Choosing moments to bound the energy of a C₂₂H₁₆ hydrocarbon with four hexagons in the Hubbard model

The molecule is C₂₂H₁₆, with the SMILES C=C(c1ccccc1)c1cc2ccccc2c2ccccc12. Its 22 carbons, numbered in that order, have one π orbital each, and the 25 bonds are 1–2–…–8, 9–10–…–22, 2–9, 3–8, 9–22, 11–16 and 17–22. The Hamiltonian is H = −t Σ hᵢⱼ + U Σ nᵢ↑nᵢ↓, where hᵢⱼ = Σσ (c†ᵢσ cⱼσ + h.c.) hops along a bond. Here t = 1 and U = 2, so energies are in units of t.

E₀ is the lowest energy of this finite lattice model with 22 π electrons. Which of nine families of constraints raise a lower bound on it most?

Bounds are rounded outwards (lower ones down, upper ones up). Unless stated otherwise, gaps and percentages come from the printed numbers.

The Hückel levels are ±2.501, ±2.187, ±1.954, ±1.737, ±1.341, ±1.284, ±1.128, ±1, ±0.797, ±0.747 and ±0.466, so 22 free electrons close a shell below a gap of 0.932, at a total of −30.28. With the interaction, the best determinant found, which breaks spin symmetry with |n↑ − n↓| up to 0.33, gives E₀ ≤ −19.285, and a matrix-product state of bond dimension 200 gives E₀ ≤ −20.737. Their difference, 1.452, serves as the correlation energy.

A ground state makes the matrix ⟨A†B⟩ positive semidefinite for A, B in any list of operators, and has ⟨A†(Σnᵢ − 22)⟩ = 0, so the least ⟨H⟩ under these conditions is a lower bound. The first list has 1, cᵢσ, nᵢ, nᵢ↑nᵢ↓, cᵢ↑cᵢ↓, the spins Sᵢ and their adjoints. Averaging over spin rotations, particle–hole conjugation and the symmetry (4↔8, 5↔7) leaves 893 unknown moments, and the bound is −30.283, which up to rounding is no better than dropping the interaction. No state has the optimal moments found. They make atom 2 empty, single and double with probabilities p₀ = 0.000, p₁ = 1.000 and p₂ = 0.000, for which Cauchy–Schwarz limits √(⟨h₁₂⟩² + ⟨h₂₃⟩² + ⟨h₂₉⟩²) to √(8p₁)(√p₀ + √p₂) = 0.00, yet they have √(1.665² + 0.748² + 0.786²) = 1.99.

At atom 2 the equations of motion are
  [c₂↑, H] = −c₁↑ − c₃↑ − c₉↑ + 2n₂↓c₂↑,
  [n₂↓c₂↑, H] = 2n₂↓c₂↑ − (n₂↓c₁↑ − S⁻₂c₁↓ + c†₁↓c₂↑c₂↓) − (n₂↓c₃↑ − S⁻₂c₃↓ + c†₃↓c₂↑c₂↓) − (n₂↓c₉↑ − S⁻₂c₉↓ + c†₉↓c₂↑c₂↓).
They suggest some of these nine candidates, each taken together with adjoints, spin-rotated images and i ↔ j:
- Hubbard operators: nᵢ↓cᵢ↑ on the 22 atoms
- bond hops: c†ᵢσ cⱼσ′ on the 25 bonds
- bond pairs: cᵢσ cⱼσ′ on the 25 bonds
- spin-dressed electrons: Sᶻᵢcⱼ↑ + S⁻ᵢcⱼ↓ on the 25 bonds
- charge-dressed electrons: nᵢcⱼ↑ on the 25 bonds
- spin-3/2 operators: S⁺ᵢcⱼ↓ on the 25 bonds
- electron triples: cᵢ↑cᵢ↓cⱼ↑ on the 25 bonds
- two-site density matrices: ρ ⪰ 0 on the 25 bonds
- three-site density matrices: ρ ⪰ 0 on the 35 connected triples

Each round tries every candidate left. The table gives the share of the remaining gap that it closes, and the best is kept. A row ends when its family is kept, and too large means over 3500 moments. Nothing tried in round 4 reaches 2%, so we stop there. Figures for sets whose bounds aren't printed use unrounded values.

candidate | round 1 | round 2 | round 3 | round 4
Hubbard operators | 91%
bond hops | 79% | 0% | too large | too large
bond pairs | 41% | 0% | 0% | too large
spin-dressed electrons | 0% | 54%
charge-dressed electrons | 55% | 23% | too large | too large
spin-3/2 operators | 0% | 0% | 5% | too large
electron triples | 0% | 0% | 0% | too large
two-site density matrices | 29% | 0% | 0% | 0%
three-site density matrices | 66% | 10% | 6%

round | added | moments | largest block | seconds for the kept set | E₀ ≥ | gap/correlation energy
1 | Hubbard operators | 1176 | 40 | 0.9 | −21.604 | 60%
2 | spin-dressed electrons | 2421 | 84 | 6.3 | −21.137 | 28%
3 | three-site density matrices | 3329 | 84 | 23 | −21.112 | 26%

The spin-dressed electrons work together with the Hubbard operators: they raise the bound by under 0.001 in round 1, but by 0.467 in round 2. Once the Hubbard operators are in, the gain from bond hops falls from 7.526 to under 0.001. Leaving one family out of the final set multiplies its gap by 3.5 (Hubbard operators), 2.1 (spin-dressed electrons) and 1.07 (three-site density matrices).

Here are some uncertified moments of the optima found, beside the symmetry-averaged trial state's. Spin correlations are left out where the energy needn't fix them yet.

moment | round 1 | round 2 | round 3 | trial state
⟨n₁↑n₁↓⟩ | 0.103 | 0.124 | 0.128 | 0.144
⟨n₂↑n₂↓⟩ | 0.161 | 0.176 | 0.178 | 0.181
⟨n₃↑n₃↓⟩ | 0.164 | 0.180 | 0.183 | 0.193
⟨n₄↑n₄↓⟩ | 0.149 | 0.166 | 0.167 | 0.181
⟨n₅↑n₅↓⟩ | 0.156 | 0.169 | 0.171 | 0.181
⟨n₆↑n₆↓⟩ | 0.151 | 0.168 | 0.169 | 0.181
⟨n₉↑n₉↓⟩ | 0.156 | 0.175 | 0.178 | 0.190
⟨h₁₂⟩ | 1.416 | 1.470 | 1.469 | 1.536
⟨h₂₃⟩ | 0.789 | 0.759 | 0.758 | 0.713
⟨h₂₉⟩ | 0.830 | 0.796 | 0.797 | 0.743
⟨h₃₄⟩ | 1.132 | 1.155 | 1.160 | 1.181
⟨h₄₅⟩ | 1.267 | 1.275 | 1.278 | 1.280
⟨h₅₆⟩ | 1.227 | 1.239 | 1.240 | 1.251
⟨h₉,₁₀⟩ | 1.222 | 1.279 | 1.289 | 1.362
⟨S₁·S₂⟩ | – | −0.383 | −0.371 | −0.387
⟨S₂·S₃⟩ | – | −0.123 | −0.091 | −0.071
⟨S₂·S₉⟩ | – | −0.139 | −0.102 | −0.079
⟨S₃·S₄⟩ | – | −0.229 | −0.210 | −0.205
⟨S₄·S₅⟩ | – | −0.272 | −0.258 | −0.247
⟨S₅·S₆⟩ | – | −0.260 | −0.244 | −0.235

With the multipliers checked in interval arithmetic, the families kept give −21.112 ≤ E₀ ≤ −20.737. For other values of U, here is the bracket with the first list and Hubbard operators. Adding the bond pairs, spin-3/2 operators, electron triples or two-site density matrices closes under 0.5% of it in each case.

U | 1 | 4 | 8 | 16
E₀ ≤ | −25.106 | −14.181 | −7.968 | −4.131
E₀ ≥ | −25.398 | −16.298 | −10.538 | −5.925